A local average in the hard-core lattice gas on the diamond lattice

The infinite diamond lattice has sites A and B in each cell (x,y,z). The bonds are A–B, A–B(−1,0,0), A–B(0,−1,0), A–B(0,0,−1) and their translates, where a bare letter means cell 0. Each site holds n = 0 or 1 particles. The Boltzmann weight has a factor (1 − nᵢnⱼ) for each bond and (1/2)^nᵢ for each site. Bound ⟨nᵢ⟩ on site B, averaged over the lattice's symmetries, in any periodic Gibbs state.

Bounds are rounded outwards (lower ones down, upper ones up), and the gaps between them come from the printed numbers.

Averaging over lattice symmetries keeps a state Gibbs. In a Gibbs state any finite set of free sites has Boltzmann probabilities given its boundary (the Dobrushin–Lanford–Ruelle equations), but the boundary's distribution is unknown. So any quantity's average lies between its least and greatest conditional mean, and terms that average to zero by symmetry may be added to it first. The tables give these conditional means, with one boundary state for each distinct row of means, and in each ⟨X⟩ is the wanted average. Boundary states that break an exclusion, or leave the free sites no allowed state, cannot occur and are left out.

Let site 0 = A be free, with the boundary 1 = B, 2 = B(−1,0,0), 3 = B(0,−1,0), 4 = B(0,0,−1). Take X = n₀ and Y = (n₁ + n₂ + n₃ + n₄)/4. By symmetry ⟨X⟩ = ⟨Y⟩.
boundary | odds 0:1 | X | Y | X − (4/7)(X − Y) | X − (1/4)(X − Y)
0000 | 2:1 | 1/3 | 0 | 1/7 | 1/4
0001 | 1:0 | 0 | 1/4 | 1/7 | 0.063
0011 | 1:0 | 0 | 1/2 | 0.286 | 0.125
0111 | 1:0 | 0 | 3/4 | 0.429 | 0.188
1111 | 1:0 | 0 | 1 | 0.571 | 1/4
X − (4/7)(X − Y) is least at 0000 and 0001, so ⟨X⟩ ≥ 1/7. X − (1/4)(X − Y) is greatest at 0000 and 1111, so ⟨X⟩ ≤ 1/4.

Let sites 0 = B(−1,0,0) and 1 = A be free, with the boundary 2 = A(−1,0,0), 3 = A(−1,1,0), 4 = A(−1,0,1), 5 = B, 6 = B(0,−1,0), 7 = B(0,0,−1). Take X = (n₀ + n₁)/2, Y = (n₂ + n₃ + n₄ + n₅ + n₆ + n₇)/6, V = (n₀n₅ + n₀n₆ + n₀n₇ + n₁n₂ + n₁n₃ + n₁n₄)/6 and W = (n₂n₃ + n₂n₄ + n₃n₄ + n₅n₆ + n₅n₇ + n₆n₇)/6. By symmetry ⟨X⟩ = ⟨Y⟩ and ⟨V⟩ = ⟨W⟩.
boundary | odds 00:01:10 | X | Y | V | W | X − (3/7)(X − Y) + (2/7)(V − W) | X − (1/4)(X − Y) + (3/8)(V − W)
000000 | 2:1:1 | 1/4 | 0 | 0 | 0 | 1/7 | 3/16
000001 | 2:0:1 | 1/6 | 1/6 | 1/18 | 0 | 0.183 | 3/16
000011 | 2:0:1 | 1/6 | 1/3 | 1/9 | 1/6 | 0.222 | 3/16
000111 | 2:0:1 | 1/6 | 1/2 | 1/6 | 1/2 | 0.214 | 0.125
001001 | 1:0:0 | 0 | 1/3 | 0 | 0 | 1/7 | 0.083
001011 | 1:0:0 | 0 | 1/2 | 0 | 1/6 | 0.167 | 0.063
001111 | 1:0:0 | 0 | 2/3 | 0 | 1/2 | 1/7 | −0.021
011011 | 1:0:0 | 0 | 2/3 | 0 | 1/3 | 0.190 | 0.042
011111 | 1:0:0 | 0 | 5/6 | 0 | 2/3 | 0.167 | −0.042
111111 | 1:0:0 | 0 | 1 | 0 | 1 | 1/7 | −0.125
X − (3/7)(X − Y) + (2/7)(V − W) is least at 000000, 001001 and two other rows, so ⟨X⟩ ≥ 1/7. X − (1/4)(X − Y) + (3/8)(V − W) is greatest at 000000, 000001 and 000011, so ⟨X⟩ ≤ 3/16.

Using every such identity gives a linear program for the boundary states' probabilities. Each row below adds one set of free sites, which replaces any that it contains. Gaps are relative to |⟨nᵢ⟩|, which is 0.170 at the last row's midpoint.
region added | unknowns | ⟨nᵢ⟩ ≥ | ⟨nᵢ⟩ ≤ | gap | time
each single site | 5 | 0.142 | 0.250 | 64% | <0.01 s
B(−1,0,0), A | 13 | 0.142 | 0.185 | 25% | 0.01 s
B(0,−1,0), A(1,−1,0), A | 84 | 0.161 | 0.185 | 14% | 0.04 s
B(0,0,−1), A(1,0,−1), A(0,1,−1), A | 208 | 0.165 | 0.185 | 12% | 0.1 s
B(0,0,−1), A(1,0,−1), B(0,−1,0), A(1,−1,0), A | 1,296 | 0.1660 | 0.1748 | 5.2% | 6 s
B(1,−1,−1), B(0,0,−1), A(1,0,−1), B(0,−1,0), A(1,−1,0), A | 638 | 0.1660 | 0.1748 | 5.2% | 1 s

In row 4, the range is [0.000, 0.334] from one region and its own symmetries alone, [0.153, 0.185] with identities between single sites and [0.162, 0.185] with those between pairs. With the weight (1/2)^(nᵢ) changed to w^(nᵢ), row 4 gives [0.106, 0.110] at w = 1/5, [0.139, 0.149] at w = 1/3, [0.183, 0.214] at w = 2/3 and [0.193, 0.234] at w = 4/5.